Bounds on the spin states of a linear bridge between formally t₂g² and t₂g³ ions

The cluster has eight orbitals and nine electrons, with model parameters in eV:
- ion A: orbitals xz, yz and xy at ε = 1, with xy raised by 1; U = 3, J = 0.5
- ligand L: orbitals x and y at ε = 0; no interaction
- ion B: orbitals xz, yz and xy at ε = −2, with yz raised by 1; U = 3, J = 0.5
Each atom has Σ εᵢnᵢ + U Σ nᵢ↑nᵢ↓, plus Kanamori's (U − 5J/2)nᵢnⱼ − 2J Sᵢ·Sⱼ + J(c†ᵢ↑c†ᵢ↓cⱼ↓cⱼ↑ + h.c.) for each pair of its orbitals. The hopping −t Σσ (c†ᵢσ cⱼσ + h.c.) has t = 0.6 for A(xz)–L(x), A(yz)–L(y), B(xz)–L(x) and B(yz)–L(y).

E(S) is this finite model's lowest energy with total spin S, measured from 3 eV, the rounded minimum without hopping. Which spin is lowest, and how much of the Hilbert space does a proof need?

Bounds are rounded outwards (lower ones down, upper ones up, after a tiny safety margin that can shift even round values). Unless stated otherwise, differences and percentages come from the printed numbers.

Write n(s) for an atom with n electrons and spin s. The atomic multiplets used below are
- A: 1(1/2) at 1; 2(1) at 3.5; 2(0) at 4.5; 3(1/2) at 9.382 and 11.618
- L: 0 for any filling
- B: 2(1) at −2.5 and −1.5; 3(3/2) at −0.5; 3(1/2) at 1; 4(1) at 4.5 and 5.5

Sort the states of spin S into classes by the multiplet on each atom. If a state's parts have lengths xₖ, then ⟨H⟩ ≥ Σ fₖxₖ² − 2Σ τₖₗxₖxₗ, where fₖ is class k's atomic energy and τₖₗ, for l < k, is the norm of the hopping between two classes. So this comparison matrix's lowest eigenvalue bounds E(S) from below. H also conserves the parity of the electron count in each of {A(xz), L(x), B(xz)}, {A(yz), L(y), B(yz)}, A(xy) and B(xy), so each parity sector can have its own matrix, and E(S) is at least the least of their bounds. Numerically a lowest state lies in (even, even, even, odd) for S = 1/2, 3/2 and 5/2. There the matrix has 156 classes for S = 1/2, 97 classes for S = 3/2 and 23 classes for S = 5/2, of which the table lists the main ones.

class | A L B | f | τ to earlier rows, S = 1/2 | τ to earlier rows, S = 3/2 | τ to earlier rows, S = 5/2 | x² at the bound, S = 1/2 | true weight
1 | 2(1) 4(0) 3(3/2) | 0 | – | – | – | 0.932 | 0.954
2 | 2(0) 4(0) 3(3/2) | 1 | no such state | – | no such state | – | –
3 | 2(1) 4(0) 3(1/2) | 1.5 | – | – | no such state | 0.010 | <10⁻⁵
4 | 1(1/2) 4(0) 4(1) | 2.5 | – | – | no such state | 0.002 | 0.001
5 | 1(1/2) 4(0) 4(1) | 3.5 | – | – | no such state | 0.0006 | 0.0004
6 | 3(1/2) 4(0) 2(1) | 3.882 | – | – | no such state | 0.0008 | 0.0003
7 | 3(1/2) 4(0) 2(1) | 4.882 | – | – | no such state | 0.0005 | 0.0002
8 | 2(1) 3(1/2) 4(1) | 5 | 0.600 to 1, 0.600 to 3, 0.735 to 4 | 0.600 to 1, 0.600 to 3, 0.735 to 4 | 0.600 to 1 | 0.018 | 0.014
9 | 3(1/2) 3(1/2) 3(3/2) | 5.882 | 0.826 to 1, 0.693 to 6, 0.693 to 7 | 0.826 to 1, 0.826 to 2, 0.693 to 6, 0.693 to 7 | 0.826 to 1 | 0.020 | 0.019
10 | 2(0) 3(1/2) 4(1) | 6 | 0.600 to 4 | 0.600 to 2, 0.600 to 4 | no such state | 0.0001 | 0.00002
11 | 2(1) 3(1/2) 4(1) | 6 | 0.600 to 1, 0.600 to 3, 0.735 to 5 | 0.600 to 1, 0.600 to 3, 0.735 to 5 | 0.600 to 1 | 0.012 | 0.010
12 | 3(1/2) 3(1/2) 3(1/2) | 7.382 | 0.826 to 3, 0.490 to 6, 0.490 to 7 | 0.826 to 3, 0.490 to 6, 0.490 to 7 | no such state | 0.0005 | <10⁻⁵
13 | 3(1/2) 3(1/2) 3(3/2) | 8.118 | 0.195 to 1 | 0.195 to 1, 0.195 to 2 | 0.195 to 1 | 0.0006 | 0.0006
14 | 3(1/2) 2(0) 4(1) | 10.882 | 0.876 to 8, 0.693 to 9, 0.584 to 10, 0.490 to 12 | 0.876 to 8, 0.693 to 9, 0.584 to 10, 0.490 to 12 | no such state | 0.0005 | 0.0003
the rest | … | … | … | … | … | 0.002 | 0.0006

With their entries unrounded, the whole matrices' lowest eigenvalues are at least −0.2794, −0.2982 and −0.2482. Next, keep all states below a cut in f. Alone they give an upper bound. Keeping their coupling to the rest, whose own block is replaced by floors from its comparison matrix, gives a lower bound. For S = 1/2 the cuts keep 3, 41, 155, 614 and 1504 of 2352 states. The last row is a verified diagonalization, and the others took 70 s in all.

method | E(1/2) | E(3/2) | E(5/2)
classes by charge alone | ≥ −0.5565 | ≥ −0.5562 | ≥ −0.3701
classes by multiplet | ≥ −0.3162 | ≥ −0.3436 | ≥ −0.2488
classes by multiplet and parity | ≥ −0.2794 | ≥ −0.2982 | ≥ −0.2482
cut at 1 eV | [−0.280, 0.001] | [−0.299, 0.001] | [−0.249, 0.001]
cut at 3 eV | [−0.280, 0.001] | [−0.299, 0.001] | [−0.249, 0.001]
cut at 6 eV | [−0.2736, −0.1862] | [−0.2681, −0.1846] | [−0.2478, −0.1819]
cut at 10 eV | [−0.2592, −0.2477] | [−0.2549, −0.2456] | [−0.2470, −0.2422]
cut at 16 eV | [−0.2567, −0.2564] | [−0.2530, −0.2528] | [−0.2470, −0.2468]
all states | [−0.25665, −0.25664] | [−0.25299, −0.25298] | [−0.24692, −0.24691]

For S = 1/2 the multiplet bound in the sector shown misses the last row's upper end by 0.02276 eV, or 8.9% of |E(1/2)|, which measures the gain from hopping. Making the true state's couplings between classes all negative accounts for 0.4% of the unrounded slack; that part is interference around loops of classes. The ground state is a doublet, as the same diagonalization puts the spins not shown at or above 4.885 eV, and the quartet is 3.65 to 3.67 meV higher. Given its upper bound, the rows down to the cut at 10 eV already exclude the other spins shown. Comparing the bounds by multiplet and parity with each other would wrongly favour S = 3/2. Successive intervals from S = 1/2 are in the ratio 1 : 1.66, where a Heisenberg coupling gives 1 : 5/3 and pure double exchange gives equal ones.

With every hopping scaled, the bound by multiplet and parity and a numerical eigenvector give these brackets.

factor | E(1/2) | E(3/2) | E(5/2) | width/|E(1/2)|
0.25 | [−0.01588, −0.01580] | [−0.01595, −0.01579] | [−0.01578, −0.01576] | 0.51%
0.5 | [−0.0647, −0.0634] | [−0.0658, −0.0631] | [−0.06288, −0.06278] | 2.1%
1.5 | [−0.756, −0.588] | [−0.814, −0.570] | [−0.5467, −0.5410] | 29%
2 | [−1.851, −1.071] | [−1.721, −1.015] | [−0.946, −0.929] | 73%